Quantum bond vibrations in a C₁₉H₁₃⁻ skeleton with one five-membered ring, two six-membered rings and one eight-membered ring

In a Su–Schrieffer–Heeger model without Coulomb terms, 20 π electrons in all, each of spin ½, move on 19 carbon atoms, bonded along 1–2–3–4–5–1, 2–9–8–7–6–3, 6–13–12–11–10–7, 10–19–18–17–16–15–14–11. The one-electron matrix h has −t on each of the 22 bonds, and each t is the coordinate of its own untruncated oscillator, with the potential (t − 1)²/κ and the quantum ω. In units of an unstrained bond's hopping, κ = 0.4 and ω = 0.1. Enclose the ground energy E, counted from the free oscillators' zero-point energy.

Bounds are rounded outwards (lower ones down, upper ones up), and both terms of a bond's energy are rounded so as to lower it. The tables' gaps come from the printed numbers.

At t = 1, det(x + h) = x¹⁹ − 22x¹⁷ + 200x¹⁵ − 2x¹⁴ − 981x¹³ + 30x¹² + 2837x¹¹ − 174x¹⁰ − 4943x⁹ + 502x⁸ + 5051x⁷ − 760x⁶ − 2762x⁵ + 570x⁴ + 631x³ − 164x² − 15x + 2. The occupied Hückel levels are −2.502, −2.163, −1.764, −1.593, −1.377, −1.340, −0.973, −0.675, −0.373, −0.083, which give −25.686. A Lewis structure that doubles 2–9, 3–6, 4–5, 7–8, 10–19, 11–14, 12–13, 15–16, 17–18, at t = 1.4, gives E ≤ −9·2.4 = −21.6.

At any geometry the electrons' energy is at least −tr|X| + μ, with X = h − μ, and tr|X| ≤ tr(A + XA⁻¹X)/2 for every matrix A > 0. That is quadratic in the t's, so H lies above a set of softened harmonic oscillators. For μ = 0 and a diagonal A, each atom adds −A/2. A bond gains −ct², with c the mean of 1/A on its two atoms, and its ground energy is −c/(1 − κc) + (ω/2)(√(1 − κc) − 1).
A = 1.9, as in McClelland's bound, gives E ≥ −19·0.95 − 22(0.6667 + 0.0056) = −32.8406. Better, take A = 1.8 on the 13 atoms with two bonds and 2.2 on the six atoms with three bonds:
nine bonds of type 2–2: c = 5/9, 1 − κc = 7/9, energy −0.7143 − 0.006
eight bonds of type 2–3: c = 50/99, 1 − κc = 79/99, energy −0.633 − 0.0054
five bonds of type 3–3: c = 5/11, 1 − κc = 9/11, energy −0.5556 − 0.0048
So E ≥ −(13·1.8 + 6·2.2)/2 − 9·0.7203 − 8·0.6384 − 5·0.5604 = −32.6919.

From above, relaxing the bonds to t = 1 + κp, with p the bond order, moves the levels to −3.06, −2.65, −2.20, −1.98, −1.72, −1.65, −1.21, −0.84, −0.48, −0.25, at an elastic cost of 3.200. From the unrounded levels, that determinant gives E ≤ −28.858, and mixing in states with one phonon and one electron–hole pair gives E ≤ −28.905 (30 ms). The unrounded levels' HOMO–LUMO gap goes from 0.214 to 0.553. The tables give upper minus lower bound relative to the upper bound's gain over Hückel, here 3.219. The choice A = |X|, with μ at the Fermi level, makes the inequality exact at one geometry. At the relaxed one its diagonal is 1.56, 1.93, 1.90, 1.57, 1.66, 1.92, 1.92, 1.62, 1.62, 1.85, 1.90, 1.63, 1.61, 1.53, 1.60, 1.57, 1.58, 1.59, 1.54. The first two rows are worked above, and each later bound is a separate certificate with a full matrix A.
A | E ≥ | gap
a number | −32.8406 | 122%
by number of bonds | −32.6919 | 118%
|X| with every t ≈ 1.23 | no bound: the oscillators are unstable | undefined
|X| at the relaxed geometry | −29.103 | 6.2%
optimized (30 ms) | −29.095 | 5.9%

At the relaxed geometry the comparison potential touches the true one and is convex, so for classical nuclei that geometry is the global minimum (to 10⁻⁶ in energy). The optimized A leaves frequencies of 0.55 to 0.90 times ω. Against the determinant it loses 0.237, 2.9% of that in the potential's minimum and 97.1% in zero-point energy, while the phonon admixture gains 0.047. Uncertified:
bonds | Hückel p | relaxed t | mean t in the lower bound
1–2 | 0.57 | 1.23 | 1.23
1–5 | 0.66 | 1.26 | 1.26
2–3 | 0.51 | 1.21 | 1.20
2–9 | 0.51 | 1.20 | 1.20
3–4 | 0.59 | 1.24 | 1.24
3–6 | 0.47 | 1.18 | 1.18
4–5 | 0.65 | 1.26 | 1.26
6–7 | 0.50 | 1.21 | 1.21
6–13 | 0.61 | 1.24 | 1.24
7–8 | 0.52 | 1.20 | 1.20
7–10 | 0.57 | 1.23 | 1.22
8–9 | 0.76 | 1.31 | 1.31
10–11 | 0.57 | 1.24 | 1.22
10–19 | 0.39 | 1.14 | 1.16
11–12 | 0.63 | 1.25 | 1.24
11–14 | 0.37 | 1.13 | 1.15
12–13 | 0.65 | 1.27 | 1.27
14–15 | 0.82 | 1.34 | 1.32
15–16 | 0.44 | 1.15 | 1.17
16–17 | 0.80 | 1.34 | 1.32
17–18 | 0.44 | 1.16 | 1.18
18–19 | 0.81 | 1.34 | 1.32

one change | range of relaxed t | E ≥, relaxed A | E ≥, optimized A | E ≤ | gap
ω = 0.03 | as above | −28.932 | −28.931 | −28.873 | 1.8%
ω = 0.3 | as above | −29.591 | −29.532 | −28.986 | 17%
ω = 0.5 | as above | −30.079 | −29.932 | −29.054 | 26%
ω = 1 | as above | −31.300 | −30.836 | −29.186 | 47%
κ = 0.1 | 1.04 to 1.08 | −26.555 | −26.552 | −26.488 | 8.0%
κ = 0.2 | 1.07 to 1.17 | −27.410 | −27.405 | −27.292 | 7.0%
κ = 0.3 | 1.10 to 1.26 | −28.258 | −28.252 | −28.097 | 6.4%
κ = 1.2 | 1.33 to 2.09 | −35.846 | −35.829 | −35.443 | 4.0%
κ = 1.5 | 1.39 to 2.39 | unstable | −38.367 | −37.926 | 3.6%